Weighted clusters for the spin-1/2 Heisenberg model in a field on the kagome lattice, h = 0.6

Spins 1/2 sit on the infinite kagome lattice (3.6.3.6). Its 2D cell has three sites (A1 to A3), and A2(0,1) is A2 shifted by (0,1) cells. Each cell's six bonds are equivalent, with J = 1: A1–A2, A1–A2(0,1), A1–A3, A1–A3(−1,1), A2–A3, A2–A3(−1,0).
H = Σ J Sᵢ·Sⱼ − h Σ Sᶻᵢ counts each bond once, with h = 0.6 and ħ = 1. Bound the ground-state energy per site, e.

Bounds are rounded outwards (lower ones down, upper ones up), and a tiny safety margin can shift even round values. Unless stated otherwise, gaps and percentages come from the printed numbers.

Let c be the mean of ⟨S·S⟩ over the bonds and m that of ⟨Sᶻ⟩ over the sites. Then e = 2c − 0.6 m. Let each bond take the field 0.15 |J| from each end. One bond splits by its total Sᶻ, with levels −0.75, 0.25, 0.1, 0.4. Term by term, e ≥ −2 × 0.75 = −1.5000.

Any state bounds e from above. These repeat a unit along the given cell vectors, perhaps with commuting or disjoint gates on top, so that interval arithmetic can evaluate them on the infinite lattice.
optimized unit | repeated by | e ≤
three unentangled spins | (1,0) (0,1) | −0.28 + 10⁻⁶
three spins with 6 commuting gates exp(−iθSᶻSᶻ), one a bond, in local axes | (1,0) (0,1) | −0.4185
one 14-site and one 10-site cluster | (2,0) (2,−4) | −0.4190
one 14-site and one 10-site cluster joined by five 4-site gates | (2,0) (2,−4) | −0.4466

For Anderson's cluster bound, spread one cell's total couplings, 6 for c and −1.8 for m, over the matching terms in a cluster, to make an operator W. Averaged over its symmetry copies, ⟨W⟩ = 3e in the ground state, so e ≥ λ/3 for its lowest eigenvalue λ. The weights can be tuned, and other terms added with weights that cancel over equivalent places, since neither changes that average. These are six of 45 clusters tried with tuned weights, each the best trade-off of bound and simplicity in its size range, except II, picked as a weaker contrast:
I, A1 with its four neighbours: A1, A2, A3, A2(0,1), A3(−1,1)
II, a hexagon: A1, A3, A2(1,0), A1(1,0), A3(0,1), A2(0,1)
III, a triangle with four of its six neighbours: A1, A2, A3, A1(1,−1), A3(−1,1), A2(1,0), A2(0,1)
IV, a triangle with its six neighbours: A1, A2, A3, A1(0,−1), A2(1,0), A2(0,1), A3(−1,0), A1(1,−1), A3(−1,1)
V, a hexagon with its six neighbours: A1, A3, A2(1,0), A1(1,0), A3(0,1), A2(0,1), A2, A1(0,1), A3(1,0), A1(1,−1), A2(1,1), A3(−1,1)
VI, a triangle with its six neighbours and five further sites: A1, A2, A3, A1(1,−1), A3(−1,1), A2(1,0), A2(0,1), A1(1,0), A3(0,1), A2(1,1), A1(0,−1), A3(−1,0), A1(0,1), A3(1,0)

The table has certified lower bounds on e, with the number of free weights in brackets. The gap is from a row's best bound to the best trial state's energy, relative to that energy's magnitude, 0.4466.
cluster | sites | bonds | equal weights | tuned weights | added pair terms | added three-site terms | gap | seconds
I | 5 | 6 | −0.5601 | −0.5207 (2) | −0.5167 (4) | −0.5115 (5) | 15% | 0.1
II | 6 | 6 | −0.9343 | none free | none free | none free | 109% | 0.1
III | 7 | 9 | −0.5474 | −0.5082 (7) | −0.5056 (19) | −0.4983 (46) | 12% | 0.4
IV | 9 | 12 | −0.5391 | −0.5005 (3) | −0.5004 (7) | −0.4925 (16) | 10% | 0.9
V | 12 | 18 | −0.5255 | −0.4926 (2) | −0.4900 (6) | −0.4873 (15) | 9.1% | 4
VI | 14 | 21 | −0.5258 | −0.4881 (18) | −0.4864 (94) | not run | 8.9% | 32
On VI, tuned weights close 48% of the gap from −0.5258 and added pair terms 2.1%. The 5 sites of I beat the 6 of II by 0.4228.

Number the sites of V from 1 to 12. Each row's terms share its weight evenly.
for | terms | equal weight | mean in a ground state of that W | tuned weight
c | 1–2, 1–6, 2–3, 3–4, 4–5, 5–6 | 2 | −0.314 | 2.393
c | 1–7, 1–12, 2–7, 2–10, 3–9, 3–10, 4–9, 4–11, 5–8, 5–11, 6–8, 6–12 | 4 | −0.162 | 3.607
m | 1, 2, 3, 4, 5, 6 | −0.9 | −0.079 | −1.335
m | 7, 8, 9, 10, 11, 12 | −0.9 | 0.412 | −0.465
Equal weights let c be −0.314 on 1–2 but −0.162 on the equivalent 1–7. Tuning gives these two terms the weights 0.40 and 0.30, and both means become −0.225 in a mixture of the tuned W's lowest states. For total Sᶻ = −1, 0, 1, 2, 3, W's lowest levels are −1.4125, −1.4776, −1.4777, −1.4638, −1.4363, and no other sector goes below the least of them. With these rounded weights, interval Cholesky factorization proves W ≥ −1.4777, so e ≥ −0.4926.

That optimum still tells apart operators that the lattice makes equivalent. Added terms equalize the sets (a) and (b) in turn, each the best of up to four tried, using two of the four further free weights.
set | added terms | mean just before its turn | weight
(a) | Sᶻ₁Sᶻ₃, Sᶻ₁Sᶻ₅, Sᶻ₃Sᶻ₅, Sᶻ₂Sᶻ₄, Sᶻ₄Sᶻ₆, Sᶻ₂Sᶻ₆ | 0.039 | 0.246
(a) | Sᶻ₇Sᶻ₁₂, Sᶻ₈Sᶻ₁₁, Sᶻ₈Sᶻ₁₂, Sᶻ₇Sᶻ₁₀, Sᶻ₉Sᶻ₁₀, Sᶻ₉Sᶻ₁₁ | −0.003 | −0.246
(b) | SˣSˣ + SʸSʸ on 1–2, 1–6, 2–3, 3–4, 4–5, 5–6 | −0.157 | −0.421
(b) | SˣSˣ + SʸSʸ on 1–7, 1–12, 2–7, 2–10, 3–9, 3–10, 4–9, 4–11, 5–8, 5–11, 6–8, 6–12 | −0.145 | 0.421
The four earlier weights are now 2.713, 3.287, −1.396, −0.404. With this rounding, W ≥ −1.4702, so e ≥ −0.4901, a gain of 0.0025. With unrounded weights, the two steps bring 60% and 40% of the gain. The table's −0.4900 comes from a separate certificate, with all six free weights tuned to seven decimals.

The best lower bound is the table's entry for VI with added pair terms, whose certificate isn't printed. So −0.4864 ≤ e ≤ −0.4466, which is 0.1666 to 0.2064 below the unentangled state's −0.28. Diagonalizing 12 sites with periods (2,−2) (1,1) gives an uncertified −0.4719.
uncertified mean | optimum of cluster VI | best trial state | difference × coefficient in e
c | −0.2171 | −0.1919 | 0.0504
m | 0.0870 | 0.1047 | −0.0106
The last column adds up to 0.0398, which is cluster VI's gap.

Retuning cluster V, without added terms, at other values of h gives these bounds, beside its uncertified means:
h | e ≥ | c | m
0 | −0.4718 | −0.24 | 0.00
0.2 | −0.4735 | −0.23 | 0.02
0.4 | −0.4799 | −0.23 | 0.06
0.8 | −0.5099 | −0.21 | 0.12
1 | −0.5417 | −0.18 | 0.17
1.4 | −0.6132 | −0.17 | 0.19
Used as a trial state at another h, the original ground state has energy e + (−m)(h − 0.6), which can't be below that row's bound. Since e ≤ −0.4466, h = 1.4 gives m ≤ (−0.6132 + 0.4466)/(−0.8) ≤ 0.209 and h = 0 gives m ≥ (−0.4718 + 0.4466)/0.6 ≥ −0.042.